Two equal rooms joined by two doors

The hard box 0 < x < 16, 0 < y < 5 has a thin hard wall at x = 8, open for 1 < y < 2 and 3 < y < 4. Bound the lowest levels of the continuum −∇².

Bounds, including those on the lowest level's shift, are rounded outwards (lower ones down, upper ones up). Gaps and the shift come from the printed numbers.

Without the wall, the first levels are 281π²/6400 = 0.4333 and 89π²/1600 = 0.5489967. With the doors shut, the first is 89π²/1600 = 0.5489967. At energy E, the mode sin qy with q = mπ/5 has κ = √(q² − E), and with unit value at the wall and zero at both ends, its slope drops there by D = 2κ coth 8κ.

Weinstein's method lowers the levels by relaxing ψ = 0 on the wall to the single condition ∫gψ dy = 0. Take g = 2 on (0, 0.75), 9 on (0.75, 1), 12 on (2, 2.25), 7 on (2.25, 2.75), 12 on (2.75, 3), 9 on (4, 4.25) and 2 on (4.25, 5), so that G = ∫g sin qy dy = [2 + 7 cos(3q/4) − 9 cos(q) + 12 cos(2q) − 5 cos(9q/4) + 5 cos(11q/4) − 12 cos(3q) + 9 cos(4q) − 7 cos(17q/4) − 2 cos(5q)]/q. At E = 0.538:

m | κ | D | G | G²/D ≤
1 | 0.37844i | −6.606 | 12.357 | −23.11
3 | 1.7364 | 3.473 | −1.657 | 0.80
5 | 3.055 | 6.110 | 9.240 | 13.98
7 | 4.3366 | 8.673 | −3.359 | 1.31
9 | 5.607 | 11.21 | −3.427 | 1.05
11 | 6.872 | 13.74 | 1.893 | 0.27
13 | 8.135 | 16.27 | −0.604 | 0.03
15 | 9.396 | 18.79 | 6.681 | 2.38
17 | 10.656 | 21.31 | −1.553 | 0.12
19 | 11.915 | 23.83 | −1.177 | 0.06

The modes that the table skips have G = 0. The later terms add at most 0.88, for a total of at most −2.23. A negative total means that the constraint removes the one level below E, so λ₁ ≥ 0.538. From above, let ψ solve −∇²ψ = Eψ in each room. Across the doors it is piecewise linear, with 0 at the ends and 1 at 1.5 and 1 at 3.5. Its transform is F = [−2 sin(q) + 4 sin(3q/2) − 2 sin(2q) − 2 sin(3q) + 4 sin(7q/2) − 2 sin(4q)]/q². At E = 0.543:

m | κ | D | F | F²D ≤
1 | 0.384988i | −12.466 | 0.80238 | −8.025
3 | 1.735 | 3.470 | 0.287 | 0.286
5 | 3.054 | 6.108 | −0.8106 | 4.014
7 | 4.336 | 8.672 | 0.203 | 0.358
9 | 5.607 | 11.21 | 0.3949 | 1.749
11 | 6.872 | 13.744 | −0.2643 | 0.961
13 | 8.135 | 16.27 | −0.059 | 0.057
15 | 9.396 | 18.79 | 0.090 | 0.153
17 | 10.656 | 21.31 | −0.009 | 0.002
19 | 11.915 | 23.83 | −0.002 | 0.001

The modes that the table skips have F = 0. The later terms add at most 0.210, for a total of at most −0.234. This has the sign of ∫|∇ψ|² − Eψ², so λ₁ ≤ 0.543. With several functions of each kind the sums become matrices, whose negative eigenvalues count the levels. The first row below starts afresh, with a constant g on each piece of wall and a single hat function in each door, and later rows subdivide these, most finely near the wall's tips. Levels that the first row already fixes to within 0.05% are left out.

functions g, ψ | λ₁ | λ₃ | λ₅ | λ₁'s gap/shift | time
3, 2 | 0.5366 to 0.5429 | 0.961 to 0.987 | 1.668 to 1.724 | 72% | 0.1 s
10, 6 | 0.5391 to 0.5415 | 0.9716 to 0.9809 | 1.691 to 1.712 | 27% | 0.2 s
20, 14 | 0.53989 to 0.54048 | 0.9748 to 0.9772 | 1.698 to 1.704 | 6.7% | 0.2 s
44, 34 | 0.540150 to 0.540195 | 0.9759 to 0.9761 | 1.700 to 1.702 | 0.51% | 0.5 s

The shift of λ₁ from the shut room is 0.008801 to 0.008847, and the table divides by the first. This shift is also the splitting from the lowest odd state, since that ignores the doors.